Electrons at fillings 1/7, 1/3 and 4/9 of the n = 2 Landau level, between two metal gates

Spin-polarized electrons on the infinite plane are confined to the n = 2 Landau level, with ν particles per flux quantum. Lengths are in magnetic lengths ℓ, and energies in e²/ℓ. Metal planes lie at distance 0.6 on both sides. The pair potential is v(r) = Σⱼ (−1)ʲ/√(r² + 1.44j²), summed over all integers j, with transform v̂(k) = 2π tanh(0.6k)/k. The level's form factor is F = 1 − x + (1/8)x², with x = k². We bound ε, the least interaction energy per particle less the uniform mean field, in this projected model.

Bounds are rounded outwards: lower ones and their terms down, and upper ones (the trial states' energies) up. Gaps and percentages come from the printed numbers.

The guiding centres Rⱼ have a structure factor s = ⟨|Σⱼ exp(ik·Rⱼ)|²⟩/N ≥ 0, averaged over angles and without the mean density's peak. Write x = k² and [f] = ∫s f exp(−x/2) dx. A particle has on average aₘ = 2ν − 2(−1)ᵐ + [Lₘ] ≥ 0 partners of relative angular momentum m, with Laguerre's Lₘ(x). The statistics make aₘ = 0 for even m. With U = (1 − x + (1/8)x²)² v̂/(4π), ε = ε₀ + [U]/2, where ε₀ = −½∫U exp(−x/2) dx = −0.175663, rounded down. Since s ≥ 0, any W ≤ U has [W] ≤ [U]. A certificate is a W whose moment the constraints bound from below. Interval arithmetic proves each inequality for all x > 0.

Those are the pair constraints. For three-fermion operators O, ⟨O†O + OO†⟩ ≥ 0 gives matrix conditions on the same unknowns. T2 is for a pair with odd m and a hole with angular momentum j about it, up to some m + j. Its diagonal is aₘ/4 + [ψ] ≥ 1, where ψ = 2(i!/(i + l)!) xˡ Lᵢ⁽ˡ⁾(x)² exp(−x/2), i = min(m, j) and l = |m − j|. T1 is for three particles, up to some total angular momentum, and starts with 3a₁ + a₃ ≥ 16 − 16/(3ν).

ν = 1/7.
W = 0.078L₀ + 0.003L₁ + 0.044L₂ + 0.016L₃ + 0.062L₄ + 0.011L₅ = 0.214 − 0.442x + 0.574x²/2 − 0.374x³/6 + 0.117x⁴/24 − 0.011x⁵/120 ≤ U

x | 0.5 | 1.3 | 2 | 5.1 | 7 | 13.1
U | 0.0799 | 0.0021 | 0.0610 | 0.1396 | 0.0027 | 11.77
W | 0.0573 | 0.0011 | 0.0544 | 0.1379 | −0.0331 | 11.75

So [W] = 0.308 − 0.428ν + 0.003a₁ + 0.016a₃ + 0.011a₅, and ε ≥ −0.175663 + 0.123428 = −0.052235.

ν = 1/3. Use T2 for m = 1 and j = 1, with ψ = 2(1 − x)² exp(−x/2). The optimum with pair constraints alone violates it, with a₁/4 + [ψ] = 0.948.
W = 0.0508L₀ + 0.009775L₁ + 0.0327L₂ + 0.0521L₄ + 0.0061L₅ + 0.0391ψ = 0.151475 − 0.314075x + 0.4063x²/2 − 0.2694x³/6 + 0.0826x⁴/24 − 0.0061x⁵/120 + 0.0391ψ ≤ U

x | 0.5 | 1 | 1.5 | 2 | 4 | 6.5 | 10 | 15
U | 0.07993 | 0.00420 | 0.01223 | 0.06101 | 0.2084 | 0.00854 | 1.852 | 25.27
W | 0.05505 | −0.00096 | 0.01218 | 0.05893 | 0.1962 | 0.00791 | 1.802 | 25.25

So [W] = 0.27855 − 0.30295ν + 0.0061a₅ + 0.0391(a₁/4 + [ψ] − 1), and ε ≥ −0.17567 + 0.08878 = −0.08689.

ν = 4/9. Use T2 for m = 1 and j = 1, with ψ = 2(1 − x)² exp(−x/2). The optimum with pair constraints alone violates it, with a₁/4 + [ψ] = 0.771.
W = 0.0506L₀ + 0.00965L₁ + 0.0325L₂ + 0.0519L₄ + 0.0058L₅ + 0.0386ψ = 0.15045 − 0.31125x + 0.4019x²/2 − 0.2656x³/6 + 0.0809x⁴/24 − 0.0058x⁵/120 + 0.0386ψ ≤ U

x | 0.5 | 1 | 1.5 | 2 | 4 | 6.4 | 10 | 15.8
U | 0.07993 | 0.00420 | 0.01223 | 0.06101 | 0.2084 | 0.01407 | 1.852 | 33.28
W | 0.05477 | −0.00079 | 0.01213 | 0.05840 | 0.1951 | 0.01323 | 1.783 | 33.28

So [W] = 0.2777 − 0.3009ν + 0.0058a₅ + 0.0386(a₁/4 + [ψ] − 1), and ε ≥ −0.17567 + 0.07198 = −0.10369.

Upper bounds come from Hartree–Fock states. Uniform occupation gives νε₀, and each density wave adds its direct energy less its exchange. Laughlin's 1/p state has aₘ = 0 for m < p, so its energy is at most the largest that the constraints then allow. Two crystals that converged poorly, and one with nearly the same aₘ as another, are left out.

State | ν = 1/7 | ν = 1/3 | ν = 4/9
uniform occupation | −0.02509 | −0.0585 | −0.0780
stripes | −0.03695 (period 5.8) | −0.0730 (period 6.1) | −0.0918 (period 6.2)
triangular Wigner crystal | −0.04123 | – | –
triangular crystal of 2-particle bubbles | −0.03399 | −0.0748 | −0.0874
Laughlin fluid | −0.03765 (1/7) | −0.0440 (1/3) | –
triangular crystal of 3-particle bubbles | – | −0.0740 | −0.0912
triangular crystal of 4-particle bubbles | – | −0.0677 | −0.0895
domains of Laughlin's 1/3 and 2/3 | – | – | −0.0602

Optimized lower bounds follow, first from the pair constraints up to a given m, and last with one group of them left out.

Constraints | ν = 1/7 | ν = 1/3 | ν = 4/9 | Time
s ≥ 0 alone | −0.17567 | −0.1757 | −0.1757 | –
m ≤ 1 | −0.17567 | −0.1757 | −0.1757 | 0.1 s
m ≤ 3 | −0.17567 | −0.1757 | −0.1757 | 0.09 s
m ≤ 5 | −0.05107 | −0.0887 | −0.1076 | 0.05 s
m ≤ 7 | −0.04372 | −0.0872 | −0.1073 | 0.06 s
m ≤ 11 | −0.04279 | −0.0867 | −0.1070 | 0.1 s
m ≤ 15 | −0.04279 | −0.0866 | −0.1069 | 0.2 s
m ≤ 19 | −0.04278 | −0.0866 | −0.1069 | 0.1 s
pairs and T1 to 15 | −0.04278 | −0.0866 | −0.1005 | 0.2 s
pairs and T2 to 4 | −0.04278 | −0.0863 | −0.1034 | 0.2 s
pairs and T2 to 10 | −0.04278 | −0.0839 | −0.1005 | 0.4 s
pairs and T1 to 15 and T2 to 16 | −0.04277 | −0.0830 | −0.0984 | 1.1 s
m ≤ 19 without the statistics' zeros | −0.04279 | −0.0870 | −0.1073 | –
m ≤ 19 without aₘ ≥ 0 | −0.07115 | −0.0944 | −0.1080 | –

With gaps relative to the best trial state's gain over uniform occupation:
At ν = 1/7, −0.04277 ≤ ε ≤ −0.04123 (9.5%); T1 and T2 close 0.65% of the gap that pairs leave.
At ν = 1/3, −0.0830 ≤ ε ≤ −0.0748 (50%); T1 and T2 close 31% of the gap that pairs leave.
At ν = 4/9, −0.0984 ≤ ε ≤ −0.0918 (48%); T1 and T2 close 56% of the gap that pairs leave.

The first amplitudes at the relaxations' optima are uncertified, and 0 means under 0.0005.

m | 1 | 3 | 5 | 7
pseudopotential Vₘ | 0.0177 | 0.0251 | 0.0168 | 0.00210
ν = 1/7: aₘ with pair constraints | 0 | 0 | 0 | 0
with T1 and T2 | 0 | 0 | 0 | 0
in the best trial state | 0.0005 | 0.01 | 0.10 | 0.39
ν = 1/3: aₘ with pair constraints | 1.03 | 0 | 0 | 3.38
with T1 and T2 | 1.19 | 0.23 | 0 | 3.21
in the best trial state | 1.04 | 0.37 | 1.08 | 1.63
ν = 4/9: aₘ with pair constraints | 1.94 | 0.31 | 0 | 5.15
with T1 and T2 | 1.64 | 0.94 | 0.56 | 3.38
in the best trial state | 1.72 | 1.03 | 1.32 | 1.74